Density-matrix bounds for PNS as the P–N bond stretches, (8e, 8o)

The model geometry is linear, with these bond lengths in Å: P–N 1.52; N–S 1.56. From there P–N is set to r = 1.3, 1.52, 1.8, 2.2, 2.6, 3 and 3.8 Å, the pieces moving rigidly. At each point H is the Coulomb Hamiltonian of 8 electrons in the 8 natural orbitals of a ¹A₁ CASSCF/cc-pVDZ solution, with 15 inner orbitals (9 a₁, 3 b₁, 3 b₂) kept full. This finite model is defined by its integrals in double precision, and its lower bounds say nothing about the continuum.

Orbitals at 1.52 Å (C2v labels; main atomic weights):
1 (a₁): σ(N–S); N 2s 53%, S 3p 30%
2 (a₁): σ(P–N); N 2p 52%, P 3p 30%
3 (b₁), 4 (b₂): π(P–N); N 2p 59%, P 3p 40%
5 (b₁), 6 (b₂): π*(P–N, N–S); P 3p 46%, N 2p 35%
7 (a₁): σ*(P–N); P 3p 49%, N 2p 19%
8 (a₁): σ*(N–S); S 3p 52%, N 2s 16%, non-valence 10%

E(r) is H's lowest singlet eigenvalue, in millihartree (mEh) from −792.649 hartree. The correlation energy will mean its depth below the restricted Hartree–Fock solution of H that is reached from Φ, the closed-shell determinant of these orbitals with most weight in that state. How do the lower bounds hold up along this path, and do MP2 or coupled cluster fall below them?

Energy bounds are rounded outwards (lower ones down, upper ones up), and MP2, CCSD and CCSD(T) energies towards E. The bounds' gaps, and the percentages that follow, come from the printed numbers.

⟨H⟩ is linear in the one- and two-electron density matrices (the moments), so its minimum under conditions that every state obeys is a lower bound, here certified in interval arithmetic. The minimizing moments are called the optimum. With annihilators a, occupations n = a†a and their total N, ⟨B†B⟩ ≥ 0 for any linear combination B of monomials aa (D), a†a† (Q) or a†a (G). For aaa (T1) or a†aa (T2), the three-electron terms cancel in ⟨B†B + BB†⟩ ≥ 0. The moments are spin-invariant, and obey the sum rules ⟨X(N − 8)⟩ = ⟨XS_z⟩ = 0 for X = 1 or a†a.

Full CI gives the trial state Ψ (¹A₁), which is numerically exact, so the gaps below are the lower bounds' own slack.
r | natural occupations | weight of Φ | correlation energy | E ≤
1.3 Å | 1.98 1.98 1.96 1.96 0.04 0.04 0.02 0.02 | 0.95 | 124 | −60.663
1.52 Å | 1.98 1.98 1.94 1.94 0.06 0.06 0.02 0.02 | 0.92 | 144 | −144.815
1.8 Å | 1.98 1.96 1.90 1.90 0.11 0.11 0.04 0.02 | 0.88 | 173 | −96.806
2.2 Å | 1.98 1.93 1.72 1.72 0.28 0.28 0.07 0.02 | 0.71 | 191 | 0.69
2.6 Å | 1.98 1.86 1.57 1.57 0.43 0.43 0.15 0.02 | 0.57 | 178 | 66.11
3 Å | 1.99 1.98 1.44 1.14 0.86 0.56 0.02 0.02 | 0.40 | 186 | 87.690
3.8 Å | 1.99 1.98 1.09 1.03 0.97 0.91 0.02 0.02 | 0.28 | 222 | 86.369

Lower bounds, with each gap as a share of the correlation energy:
r | DQ | DQG | DQG+T1 | DQG+T1+T2
1.3 Å | −894 (672%) | −71.29 (8.6%) | −64.50 (3.1%) | −61.152 (0.39%)
1.52 Å | −1119 (677%) | −158.63 (9.6%) | −150.25 (3.8%) | −145.645 (0.58%)
1.8 Å | −1251 (667%) | −116.11 (11%) | −105.23 (4.9%) | −98.498 (0.98%)
2.2 Å | −1375 (720%) | −26.0 (14%) | −13.13 (7.2%) | −3.68 (2.3%)
2.6 Å | −1544 (905%) | 32.3 (19%) | 46.37 (11%) | 58.97 (4.0%)
3 Å | −1559 (885%) | 78.28 (5.1%) | 84.93 (1.5%) | 87.387 (0.16%)
3.8 Å | −1733 (820%) | 80.34 (2.7%) | 85.096 (0.57%) | 86.306 (0.028%)
mean seconds | 0.05 | 0.09 | 0.2 | 1.3

Next is the DQG optimum, uncertified. An eigenvalue is the least value of a condition's mean square over B with coefficients of norm 1 (– if above −10⁻⁵). At 2.6 Å, 3 Å and 3.8 Å another singlet is so close that the optimum may resemble a mixture of states.
r | DQG gap | largest difference from Ψ's occupations | T1 eigenvalue | T2 eigenvalue | gap closed by T1
1.3 Å | 10.627 | 0.0048 | −0.0058 | −0.0082 | 64%
1.52 Å | 13.815 | 0.0082 | −0.0082 | −0.011 | 61%
1.8 Å | 19.304 | 0.015 | −0.011 | −0.014 | 56%
2.2 Å | 26.69 | 0.014 | −0.019 | −0.028 | 48%
2.6 Å | 33.81 | 0.055 | −0.029 | −0.042 | 42%
3 Å | 9.41 | 0.064 | −0.060 | −0.10 | 71%
3.8 Å | 6.029 | 0.016 | −0.079 | −0.12 | 79%

At 1.52 Å, Ψ has the leading weights |22220000⟩ 0.924, |22111100⟩ 0.016, |22022000⟩ 0.013 (digits are occupations of that point's natural orbitals, in order). The DQG optimum violates T2, for example on orbitals 1 [σ(N–S)], 2 [σ(P–N)] and 7 [σ*(P–N)]. For B = a†₁↓a₇↑a₂↑ (braces are anticommutators), {B†, B} = (1−n₁↓)n₂↑n₇↑ + n₁↓(1−n₂↑)(1−n₇↑) = n₁↓ − n₁↓n₂↑ − n₁↓n₇↑ + n₂↑n₇↑ has the mean 0.0014 in Ψ, but −0.0018 in that optimum. Alone, this inequality gives E ≥ −158.50, closing 0.9% of the gap.

That optimum also violates T1, for example on orbitals 1 [σ(N–S)], 5 [π*(P–N, N–S)] and 8 [σ*(N–S)]. Take B₁ = a₈↑a₅↓a₁↑ and B₂ = a₈↑a₅↑a₁↓.
rounded mean of | Ψ | DQG
{B₁†, B₁} = n₁↑n₅↓n₈↑ + (1−n₁↑)(1−n₅↓)(1−n₈↑) = 1 − n₁↑ − n₅↓ − n₈↑ + n₁↑n₅↓ + n₁↑n₈↑ + n₅↓n₈↑ | 0.0022 | −0.0006
{B₂†, B₂} = n₁↓n₅↑n₈↑ + (1−n₁↓)(1−n₅↑)(1−n₈↑) | 0.0037 | −0.0006
{B₁†, B₂} = [n₈↑ + (1−n₈↑)]a†₁↑a†₅↓a₅↑a₁↓ = a†₁↑a†₅↓a₅↑a₁↓ | 0.0006 | 0.0016
The last column's −0.0006 for B₁ is already impossible, and the cross term makes it worse. For B = B₁ − B₂, ⟨B†B + BB†⟩ = −0.0006 − 0.0006 − 2×0.0016 = −0.0044, against 0.0047 in Ψ. Alone, this 2×2 block gives E ≥ −158.59, closing 0.3% of the gap.

At 2.6 Å, where the DQG gap is largest in mEh, Ψ has the leading weights |22220000⟩ 0.567, |22022000⟩ 0.096, |22200200⟩ 0.096. The DQG optimum violates T2, for example on orbitals 2 [σ(P–N)], 5 [π*(P–N, N–S)] and 7 [σ*(P–N)]. Take B₁ = a†₅↓a₇↑a₂↓ and B₂ = a†₅↑a₇↑a₂↑.
rounded mean of | Ψ | DQG
{B₁†, B₁} = n₂↓(1−n₅↓)n₇↑ + (1−n₂↓)n₅↓(1−n₇↑) = n₅↓ − n₂↓n₅↓ + n₂↓n₇↑ − n₅↓n₇↑ | 0.028 | 0.005
{B₂†, B₂} = n₂↑(1−n₅↑)n₇↑ + (1−n₂↑)n₅↑(1−n₇↑) | 0.026 | 0.003
{B₁†, B₂} = −[n₇↑ + (1−n₇↑)]a†₂↓a†₅↑a₅↓a₂↑ = −a†₂↓a†₅↑a₅↓a₂↑ | −0.005 | −0.015
In the last column the cross term's size exceeds the Cauchy–Schwarz limit √(0.005×0.003) = 0.004. For B = B₁ + B₂, ⟨B†B + BB†⟩ = 0.005 + 0.003 − 2×0.015 = −0.022, against 0.044 in Ψ. Alone, this 2×2 block gives E ≥ 32.5, closing 0.6% of the gap.

That optimum also violates T1, for example on orbitals 2 [σ(P–N)], 4 [π(P–N)] and 7 [σ*(P–N)]. Take B₁ = a₇↑a₄↓a₂↑ and B₂ = a₇↓a₄↑a₂↑.
rounded mean of | Ψ | DQG
{B₁†, B₁} = n₂↑n₄↓n₇↑ + (1−n₂↑)(1−n₄↓)(1−n₇↑) = 1 − n₂↑ − n₄↓ − n₇↑ + n₂↑n₄↓ + n₂↑n₇↑ + n₄↓n₇↑ | 0.022 | 0.006
{B₂†, B₂} = n₂↑n₄↑n₇↓ + (1−n₂↑)(1−n₄↑)(1−n₇↓) | 0.024 | 0.004
{B₁†, B₂} = [n₂↑ + (1−n₂↑)]a†₄↓a†₇↑a₇↓a₄↑ = a†₄↓a†₇↑a₇↓a₄↑ | 0.005 | 0.013
In the last column the cross term's size exceeds the Cauchy–Schwarz limit √(0.006×0.004) = 0.005. For B = B₁ − B₂, ⟨B†B + BB†⟩ = 0.006 + 0.004 − 2×0.013 = −0.016, against 0.036 in Ψ. Alone, this 2×2 block gains next to nothing.

At 3.8 Å, Ψ has the leading weights |22220000⟩ 0.277, |22202000⟩ 0.260, |22020200⟩ 0.229. The DQG optimum violates T1, for example on orbitals 3 [P 3pπ], 4 [π(P–N)] and 6 [P 3pσ]. Take B₁ = a₆↑a₄↓a₄↑ and B₂ = a₆↑a₃↓a₃↑.
rounded mean of | Ψ | DQG
{B₁†, B₁} = n₄↑n₄↓n₆↑ + (1−n₄↑)(1−n₄↓)(1−n₆↑) = 1 − n₄↑ − n₄↓ − n₆↑ + n₄↑n₄↓ + n₄↑n₆↑ + n₄↓n₆↑ | 0.498 | 0.305
{B₂†, B₂} = n₃↑n₃↓n₆↑ + (1−n₃↑)(1−n₃↓)(1−n₆↑) | 0.000 | 0.001
{B₁†, B₂} = [n₆↑ + (1−n₆↑)]a†₄↑a†₄↓a₃↓a₃↑ = a†₄↑a†₄↓a₃↓a₃↑ | 0.000 | 0.152
In the last column the cross term's size exceeds the Cauchy–Schwarz limit √(0.305×0.001) = 0.017. For B = B₁ − 2B₂, ⟨B†B + BB†⟩ = 0.305 + 4×0.001 − 4×0.152 = −0.299, against 0.498 in Ψ. Alone, this 2×2 block gains next to nothing.

MP2, CCSD (iterated from the CISD amplitudes) and CCSD(T) are floating-point values for the same H, on the restricted Hartree–Fock solution that Φ relaxes to. A value below a lower bound is marked with the first rung that shows it. Unmarked values lie above E.
r | HOMO–LUMO gap (hartree) | MP2 | CCSD | CCSD(T)
1.3 Å | 0.93 | −61.68 < DQG+T1+T2 | −59.52 | −59.69
1.52 Å | 0.74 | −151.2 < DQG+T1 | −142.8 | −143.06
1.8 Å | 0.52 | −114.2 < DQG+T1 | −92.3 | −93.2
2.2 Å | 0.31 | 81.3 | 8.9 | −19.0 < DQG+T1
2.6 Å | 0.23 | 150.1 | 80.5 | 47.6 < DQG+T1+T2
3 Å | 0.17 | 165.9 | 88.80 | 87.775
3.8 Å | 0.13 | 158.6 | 86.58 | 86.242 < DQG+T1+T2
MP2 is below this H's exact energy at 1.3 Å, 1.52 Å and 1.8 Å, at 1.8 Å by at least −98.498 − (−114.2) = 15.702 mEh (9.1% of the correlation energy). CCSD(T) is below this H's exact energy at 2.2 Å, 2.6 Å and 3.8 Å, at 2.2 Å by at least −3.68 − (−19.0) = 15.32 mEh (8.0% of the correlation energy).

One point's lower bound and another's upper bound enclose E(3.8 Å) − E(1.52 Å), which the trial energies put at 231.184.
conditions | at least | at most | width over that
DQG | 80.34 − (−144.815) = 225.155 | 86.369 − (−158.63) = 244.999 | 8.6%
DQG+T1 | 85.096 − (−144.815) = 229.911 | 86.369 − (−150.25) = 236.619 | 2.9%
DQG+T1+T2 | 86.306 − (−144.815) = 231.121 | 86.369 − (−145.645) = 232.014 | 0.39%
DQG proves that 1.52 Å is the lowest of these points in this orbital space, whereas DQ cannot rule out 1.3 Å, 1.8 Å, 2.2 Å, 2.6 Å, 3 Å or 3.8 Å.